Closed-walk bounds for the Kitaev model on a bond-depleted honeycomb lattice, K = (3, 2, 3, 3)

Spins 1/2, with their three Pauli matrices Γ, sit on an infinite honeycomb lattice with 1/12 of its bonds removed. Its 2D cell has eight sites (A1, A2, B1 to B4, C1, C2), and C1(0,1) is C1 shifted by (0,1) cells. Each cell's eleven bonds form four symmetry classes:
class 1, K₁ = 3: A1–A2 (making dimers)
class 2, K₂ = 2: B1–B2, B3–B4 (making dimers)
class 3, K₃ = 3: B1–C1(0,1), B2–C2, B3–C1, B4–C2 (making three-site paths)
class 4, K₄ = 3: A1–B1, A1–B3, A2–B2(−1,0), A2–B4(−1,1) (making three-site paths)
A site uses a different Γ for each of its bonds in H = Σ K ΓᵢΓⱼ. Bound the ground-state energy per site, e, without assuming a flux sector.

Bounds are rounded outwards (lower ones down, upper ones up), and any percentage after “over” down. Gaps come from the printed bounds.

Kitaev's mapping turns H into free Majorana fermions with conserved bond signs uᵢⱼ = −uⱼᵢ = ±1. For the best signs, e = −⟨|ε|⟩/2, averaged over the eigenvalues ε of Mᵢⱼ = iKuᵢⱼ. Row sums show |ε| ≤ 9. The moments μₙ = ⟨εⁿ⟩ count closed walks, and odd loops cancel against their reverses. Let w₁, w₂, w₃ be the mean product of iu around these loops, from −1 (π flux) to 1:
w₁: A1–B1–B2–C2–B4–B3, two hexagons a cell
w₂: A1–A2–B4(−1,1)–C2(−1,1)–B2(−1,1)–A2(0,1)–A1(0,1)–B3(0,1)–C1(0,1)–B1, one decagon a cell
w₃: A1–B1–C1(0,1)–B3(0,1)–B4(0,1)–A2(1,0)–B2–C2–B4–B3, two decagons a cell
With ΣK² = 27 at A1, 22 at B1 and 18 at C1,
  μ₂ = 89/4
  μ₄ = 3281/4
  μ₆ = 141365/4 + 972w₁
  μ₈ = 6573545/4 + 115344w₁
  μ₁₀ = 319404389/4 + 9598500w₁ + (295245/2)w₂ + 131220w₃

Cauchy–Schwarz gives e ≥ −√μ₂/2 ≥ −2.3585. An even polynomial that touches t = |ε| from above at 3 and 7 uses more:
  53361 + 9223t² − 137t⁴ + t⁶ − 42000t = (t − 3)²(t − 7)²(121 + 20t + t²) ≥ 0.
Averaging gives 42000⟨|ε|⟩ ≤ 726159/4 + 972w₁, which is at most 730047/4, at w₁ = 1. So e ≥ −243349/112000 > −2.1728.

For a trial sector, take u = 1 along each bond as listed, but −1 on A1–A2, repeated in every cell. Then w₁ = 1, w₂ = 1 and w₃ = 1, and this sector has μ₄ = 3281/4 and μ₆ = 145253/4. Hölder's inequality gives e ≤ −√(μ₂³/μ₄)/2 ≤ −1.8322, and polynomials under |ε| of degree 8, 12, 16, 20 and 60 give −2.0180, −2.0686, −2.0949, −2.1055 and −2.1202. An uncertified band sum is −2.1211.

Any even polynomial above |ε| on [0, 9] bounds e from below once every loop is given its worst flux. A linear program picks one of each degree, and Sturm's theorem checks it. The last two columns describe the uncertified optimum, and like the gap they use the loop relations.
degree | loop types | e ≥ | with loop relations | relative gap to −2.1202 | touches at t | w₁, w₂, w₃
2 | 0 | −2.3585 | −2.3585 | 11% | 4.7 | –
4 | 0 | −2.2557 | −2.2557 | 6.4% | 4.1, 9.0 | –
6 | 1 | −2.1723 | −2.1723 | 2.5% | 3.0, 6.8 | 1
8 | 1 | −2.1590 | −2.1590 | 1.8% | 2.7, 6.5, 9.0 | 1
10 | 3 | −2.1399 | −2.1399 | 0.93% | 2.2, 5.2, 7.4 | 1, 1, 1
12 | 4 | −2.1365 | −2.1358 | 0.74% | 2.1, 4.9, 7.2, 9.0 | 1, 1, 1
14 | 9 | −2.1312 | −2.1299 | 0.46% | 1.8, 4.3, 6.4, 7.6 | 1, 1, 1
16 | 14 | −2.1306 | −2.1288 | 0.41% | 1.7, 4.1, 6.2, 7.5, 9.0 | 1, 1, 1
18 | 31 | −2.1298 | −2.1265 | 0.30% | 1.6, 3.6, 5.3, 6.8, 7.7 | 1, 1, 1
20 | 53 | −2.1298 | −2.1258 | 0.26% | 1.5, 3.4, 5.1, 6.7, 7.7, 9.0 | 1, 1, 1
The 1944 loop relations at degree 20 are among the linear inequalities that follow when two loops' signs fix that of a third.

The best lower bound is the table's entry for degree 20 with loop relations, from a separate polynomial that isn't printed. So −2.1258 ≤ e ≤ −2.1202. At degree 20 with the loop relations, w₁ ≤ 0.67 would force e ≥ −2.1200, so over 83% of those hexagons have zero flux; and w₂ ≤ 0.12 would force e ≥ −2.1200, so over 56% of those decagons have zero flux; and w₃ ≤ 0.54 would force e ≥ −2.1200, so over 77% of those decagons have zero flux.